Lower bounds from spin-reflection positivity for a C₁₂H₁₂ hydrocarbon with one square in the Pariser–Parr–Pople model

The molecule is C₁₂H₁₂, with the SMILES C=CC=C1C=CC1=CC(=C)C=C. Its 12 carbons, numbered in that order, have one π orbital each, and the 12 bonds are 1–2–…–10, 11–12, 4–7 and 9–11. The Hamiltonian is H = −Σ tᵢⱼhᵢⱼ + U Σ nᵢ↑nᵢ↓ + Σ Vᵢⱼ(nᵢ − 1)(nⱼ − 1), where hᵢⱼ = Σσ (c†ᵢσ cⱼσ + h.c.) hops along a bond. The hopping tᵢⱼ is 2.2 eV on 2–3, 4–5, 4–7, 6–7, 8–9 and 9–11, and 2.6 eV on the other bonds, with U = 11.13 eV. The geometry is idealized as flat, with bonds of 1.4 Å, regular rings, radial bonds from the rings and 120° angles in the chains; 1–2–3–4, 2–3–4–7, 4–7–8–9, 7–8–9–11 and 8–9–11–12 are trans. The last sum has each pair of atoms once. At r Å apart, Vᵢⱼ is the Mataga–Nishimoto form U/(1 + Ur/14.4) rounded to 0.01 eV, which at the shortest distances gives 5.35 eV at 1.40 Å, 4.40 eV at 1.98 Å and 3.87 eV at 2.425 Å.

E(M) is the lowest energy of this finite lattice model with 12 π electrons and Sᶻ = M, that is, with total spin at least M. We certify these energies and the spin gap.

Bounds are rounded outwards (lower ones down, upper ones up), unless marked ≈. Differences and percentages come from the printed numbers, and errors marked < are rounded up.

Atoms 1, 3, 5, 7, 9 and 12 form one sublattice, against six in the other, and we start from half the difference, M = 0. Exchange particles and holes for the down spins, with a sign on one sublattice. A state becomes a 924×924 matrix W, indexed by the occupations a of six up electrons and b of six down holes. H acts as L(W) = TW + WT + D∘W, where T is the spinless hopping, ∘ multiplies entries, and D(a, b) = ½Σᵢⱼ Vᵢⱼ(aᵢ − bᵢ)(aⱼ − bⱼ) with Vᵢᵢ = 11.13 eV. Moving one electron from atom 1 to 2 costs D = 11.13 − 5.35 = 5.78 eV. The matrix V has no eigenvalue below 4.52 eV, so the cross term −a·Vb is minus a Gram matrix.

Replacing a Hermitian W by |W| can't raise that term and changes no other, so some lowest state has W₀ ⪰ 0 (Lieb). If W ≻ 0 and L(W) ⪰ eW, then E(0) tr(W₀W) = tr(W₀L(W)) ≥ e tr(W₀W). This matrix form of Barta's bound needs only 924×924 factorizations for 853,776 amplitudes. The Hückel levels are ±5.499, ±4.364, ±3.462, ±2.232, ±1.355 and ±1.229 eV. W = 1 has L(W) = 2T, so the lowest six give e ≈ 2×(−18.141) = −36.282 eV. The best determinant found gives −19.11897 eV and a converged Lanczos vector −22.16599 eV. Errors below are measured from the latter, as shares of the correlation energy between the two, 3.04702 eV.

The matrix exp(−βT) is a projected spin-density-wave state, and multiplying its entries by exp(−gD), a Jastrow factor, keeps it positive (β and g are in 1/eV). With tr W² = 1 and δ = 10⁻⁷ added to the diagonal, the largest e and the Rayleigh quotient bracket E(0) (a dash is below −100):

β | g = 0 | g = 0.02 | g = 0.05 | g = 0.07 | g = 0.1
0.15 | [−26.3, −15.6] | [−27.0, −14.7] | [−28.0, −13.2] | [−28.7, −12.2] | [−29.6, −10.7]
0.3 | [−76, −19.5] | [−30.4, −19.5] | [−24.3, −18.9] | [−25.0, −18.2] | [−26.2, −16.8]
0.4 | [–, −19.8] | [−65, −20.3] | [−23.4, −20.4] | [−23.8, −20.0] | [−25.0, −19.0]
0.7 | [–, −19.1] | [–, −20.3] | [−46, −21.49] | [−28.3, −21.73] | [−24.9, −21.42]
1.5 | [–, −18.1] | [–, −19.6] | [−76, −21.16] | [−57, −21.68] | [−42, −21.77]
3 | [–, −18.0] | [–, −19.5] | [–, −21.0] | [−83, −21.61] | [−63, −21.73]

The best lower bound here, at β = 0.4 and g = 0.05, errs by 40%, and the best upper bound, at β = 1.5 and g = 0.1, by 13%. The latter state's own lower bound is worse than that of W = 1. Lanczos vectors grown from W = 1 needn't be positive, so δ is tuned for their lower bounds.

steps | least eigenvalue of W | δ | E(0) ≥ | error | E(0) ≤ | error
4 | −0.03 | 0.1 | −28.68 | 214% | −17.394 | 157%
8 | −0.02 | 0.1 | −25.18 | 99% | −21.323 | 28%
12 | −0.008 | 0.1 | −29.50 | 241% | −22.129 | 1.2%
16 | −0.002 | 0.03 | −29.49 | 240% | −22.1646 | 0.046%
24 | −10⁻⁵ | 10⁻⁴ | −23.14 | 32% | −22.16599 | <0.0004%

After 87 Lanczos steps, W's eigenvalues begin 0.820, 0.271, 0.240, 0.210 and 0.185, and 38 of the 924 are below 10⁻⁷. With δ = 10⁻¹⁰ it proves −22.16600 ≤ E(0) ≤ −22.16599 eV, in 16 s. Other sectors go the same way.

M | size of W | free electrons | E(M) ≥ | E(M) ≤ | E(M) − E(M − 1)
0 | 924 | −36.282 | −22.1660 | −22.1659 | –
1 | 792 | −33.824 | −20.5381 | −20.5380 | [1.6278, 1.6280]
2 | 495 | −31.114 | −18.5855 | −18.5854 | [1.9525, 1.9527]
3 | 220 | −26.650 | −15.9202 | −15.9201 | [2.6652, 2.6654]
4 | 66 | −19.726 | −11.7974 | −11.7973 | [4.1227, 4.1229]
5 | 12 | −10.998 | −6.5560 | −6.5559 | [5.2413, 5.2415]
6 | 1 | 0.000 | 0.0000 | 0.0000 | [6.5559, 6.5560]

So the ground state is a singlet, and the lowest state of higher spin is 1.6278 to 1.6280 eV above it, against 2.458 eV for free electrons.